Proving the ground-state spin of an octahedral d⁴ complex as the hopping varies

The cluster has seven orbitals and eight electrons, with model parameters in eV:
- ion A: orbitals xz, yz, xy, z² and x²−y² at ε = −4.8, with z² and x²−y² raised by 2; U = 4, J = 0.6
- ligand L: orbitals z² and x²−y² at ε = 0; no interaction
Each atom has Σ εᵢnᵢ + U Σ nᵢ↑nᵢ↓, plus Kanamori's (U − 5J/2)nᵢnⱼ − 2J Sᵢ·Sⱼ + J(c†ᵢ↑c†ᵢ↓cⱼ↓cⱼ↑ + h.c.) for each pair of its orbitals. The hopping −t Σσ (c†ᵢσ cⱼσ + h.c.) has t = 1.7 for A(z²)–L(z²) and A(x²−y²)–L(x²−y²). Ligand orbitals are named after the d orbitals whose symmetry they share.

Let H(λ) be this Hamiltonian with every hopping multiplied by λ. E(S) is the finite model's lowest energy with eight electrons and total spin S. Which spin is lowest at each point of 1 ≤ λ ≤ 2?

Lower bounds are rounded down, intervals where the spin is proved are rounded inwards, and those that contain a crossing outwards. Percentages come from the printed intervals.

Values on a grid prove nothing in between, but each E is a minimum of functions linear in λ, and so is concave. It therefore lies above the chord through any two lower bounds, between their points, and below the straight line ⟨H(λ)⟩ of any one trial state, whose slope is that state's hopping energy per unit λ. The lower bounds below come from verified Cholesky factorizations (the numbers of multiplets are 588 for S = 1 and 140 for S = 2; 0.7 s in all), and the lines from the lowest state at each point, rounded upwards.

λ | E(1) ≥ | line above E(1) | E(2) ≥ | line above E(2) | other spins ≥
1 | −4.6282 | −1.8608 − 2.7673λ | −5.0651 | −3.0582 − 2.0067λ | −3.4143
1.495 | −6.2331 | −0.7502 − 3.6674λ | −6.2340 | −2.2251 − 2.6814λ | −5.0107
1.5 | −6.2515 | −0.7387 − 3.675λ | −6.2474 | −2.2164 − 2.6872λ | −5.0290
2 | −8.2604 | 0.3895 − 4.3248λ | −7.7218 | −1.3528 − 3.1844λ | −7.0322

The lines above E(1) from λ = 1.5 and 2 meet at λ ≈ 1.73623, at a height of −7.1193. The nearest rival chord, under E(2), is at −6.9440 there and clears both ends too, so S = 1 on that whole interval. Between λ = 1.5 and 1.495, the chord under E(2) minus the line −0.7387 − 3.675λ above E(1) goes from 0.0038 to −0.001175, which gives S = 1 from 1.5 down to 1.497. The points were chosen one at a time, each near the middle of a long stretch that was still open. Using every interval's chords and the lines from its two ends, they decide this much:

point added | proved | share of the range left open
1 and 2 | S = 2 on (1, 1.26); S = 1 on (1.68, 2) | 42%
1.5 | S = 2 on (1, 1.4923); S = 1 on (1.4972, 2) | 0.49%
1.495 | S = 2 on (1, 1.49569); S = 1 on (1.49606, 2) | 0.037%

The quintet and the triplet cross somewhere in 1.49569 ≤ λ ≤ 1.49606. At λ = 1.495 their lines' slopes are −2.6814 and −3.6674, so raising λ favours the triplet.